A one-dimensional cluster A₂BC with contact forces

The real line holds two bosons A of mass 1, one particle B of mass 4 and a fixed centre C. H = Σpᵢ²/2mᵢ + Σgᵢⱼδ(xᵢ − xⱼ) over six pairs (ħ = 1), where g(AA) = 1, g(AB) = −1, g(AC) = −4 and g(BC) = −1. Is A₂BC stable, and where is the bottom E of its spectrum?

Decimal bounds, including those on the margin of stability, are rounded outwards (lower ones down, upper ones up). Percentages come from the printed bounds.

A pair of reduced mass μ has the cusp exp(−κ|x|), with κ = −μg: κ(AA) = −1 × 1/2 = −1/2, κ(AB) = 1 × 4/5 = 4/5, κ(AC) = 4 × 1 = 4 and κ(BC) = 1 × 4 = 4. So AB is bound at −½ × 4/5 × 1 = −2/5, AC is bound at −½ × 4 × 4 = −8 and BC is bound at −½ × 4 × 1 = −2.

Share each particle's kinetic energy equally among its attractive pairs (two for A, three for B), which then have reduced masses μ(AB) = 12/7, μ(AC) = 2 and μ(BC) = 12. Dropping the AA repulsion leaves E ≥ −Σμg²/2 = −278/7 ≥ −39.7143.

Barta: E is at least the least Hψ/ψ of any positive ψ. The product ψ of the six cusps cancels every δ, and decays in each gap at the rate a = Σκ of the pairs spanning it. With vᵢ = −∂ᵢ ln ψ/mᵢ, the six orderings up to reflection have
ordering | a | v | Hψ/ψ = −Σ½mv² | probability
AABC | 43/10, 48/5, 12 | −43/10, −53/10, −3/5, 0 | −1849/200 − 2809/200 − 18/25 = −2401/100 | 0.0918
AACB | 43/10, 48/5, 28/5 | −43/10, −53/10, 0, 7/5 | −1849/200 − 2809/200 − 98/25 = −2721/100 | 0.1967
ABAC | 43/10, 83/10, 12 | −43/10, −1, −37/10, 0 | −1849/200 − 2 − 1369/200 = −1809/100 | 0.1062
ABCA | 43/10, 83/10, 43/10 | −43/10, −1, 0, 43/10 | −1849/200 − 2 − 1849/200 = −2049/100 | 0.2963
ACAB | 43/10, 83/10, 28/5 | −43/10, 0, 27/10, 7/5 | −1849/200 − 729/200 − 98/25 = −1681/100 | 0.2275
BAAC | 28/5, 83/10, 12 | −7/5, −27/10, −37/10, 0 | −98/25 − 729/200 − 1369/200 = −1441/100 | 0.0815
The least value, in AACB, proves E ≥ −2721/100 = −27.2100. The probabilities go as 1/Πa, and averaging with their unrounded values gives E ≤ −20.5472.

The v need not be a gradient. Squaring ∂ᵢ + mᵢvᵢ proves E ≥ −max Σ½mv² whenever the separation speeds of two neighbours, before and after their exchange, add up to at least −2g: −2 for AA, 2 for AB, 8 for AC and 2 for BC. The centre C keeps v = 0. The optimum rounds to this, with v reversed and negated in mirror images.
ordering | v | Σ½mv²
AABC | −3.95, −4.95, −0.69, 0 | 21.0047
AACB | −3.65, −4.65, 0, 1.31 | 20.9047
ABAC | −4.34, −1.49, −3.75, 0 | 20.88925
ABCA | −4.46, −1, 0, 4.25 | 20.97705
ACAB | −4.05, 0, 3.35, 1.89 | 20.9567
BAAC | −2.1, −2.95, −3.95, 0 | 20.9725
In ABCA, for instance, AB has 3.46 − 1.46 = 2 with BACA, BC has 1 + 1 = 2 with ACBA and CA has 4.25 + 3.75 = 8 with ABAC. Hence E ≥ −21.0047.

For an upper bound, let the rate in a gap depend freely on the two groups that it separates: a = 4.2 for A–ABC, 6.2 for B–A₂C, 12.8 for C–A₂B, 9 for A₂–BC and 9.1 for AB–AC.
ordering | probability | v | Σ½mv² | contacts Σga
AABC | 0.1023 | −4.2, −4.8, −0.95, 0 | 22.15 | 4.2 − 9 − 12.8 = −17.6
AACB | 0.2111 | −4.2, −4.8, 0, 1.55 | 25.15 | 4.2 − 36 − 6.2 = −38
ABAC | 0.1011 | −4.2, −1.225, −3.7, 0 | 18.67 | −4.2 − 9.1 − 51.2 = −64.5
ABCA | 0.3082 | −4.2, −1.225, 0, 4.2 | 20.64 | −4.2 − 9.1 − 16.8 = −30.1
ACAB | 0.2088 | −4.2, 0, 2.9, 1.55 | 17.83 | −16.8 − 36.4 − 6.2 = −59.4
BAAC | 0.0685 | −1.55, −2.9, −3.7, 0 | 15.86 | −6.2 + 9.1 − 51.2 = −48.3
The unrounded entries give E ≤ −20.7016, and sums of 3, 8 and 24 such functions, with identical particles told apart and then symmetrized, give −20.7296, −20.7773 and −20.7910 (1.0 s).

Against E ≤ −20.7910, relative gaps are 91% for shared kinetic energy, 31% for Barta and 0.77% for the unrounded v, whose bound is −20.9501 (8 ms). Dropping the AA repulsion lowers that to −23.014. Uncertified, the optimum's multipliers (and the trial state) give probability 0.315 (0.306) to ABCA, 0.244 (0.225) to AACB and 0.186 (0.205) to ACAB, the trial state's three likeliest orderings, while ⟨δ⟩ is 1.89 (1.92) for AA, 2.80 (2.69) for AB, 4.12 (4.09) for AC and 5.23 (5.35) for BC.

The same bound on the fragments gives thresholds of at least −14.1878 for B + A₂C, at least −12.4274 for A + ABC, −42/5 for AB + AC, −2 for A₂ + BC and at least −0.6004 for C + A₂B. So A₂BC is stable, by at least 6.6032, or about 32% of |E|.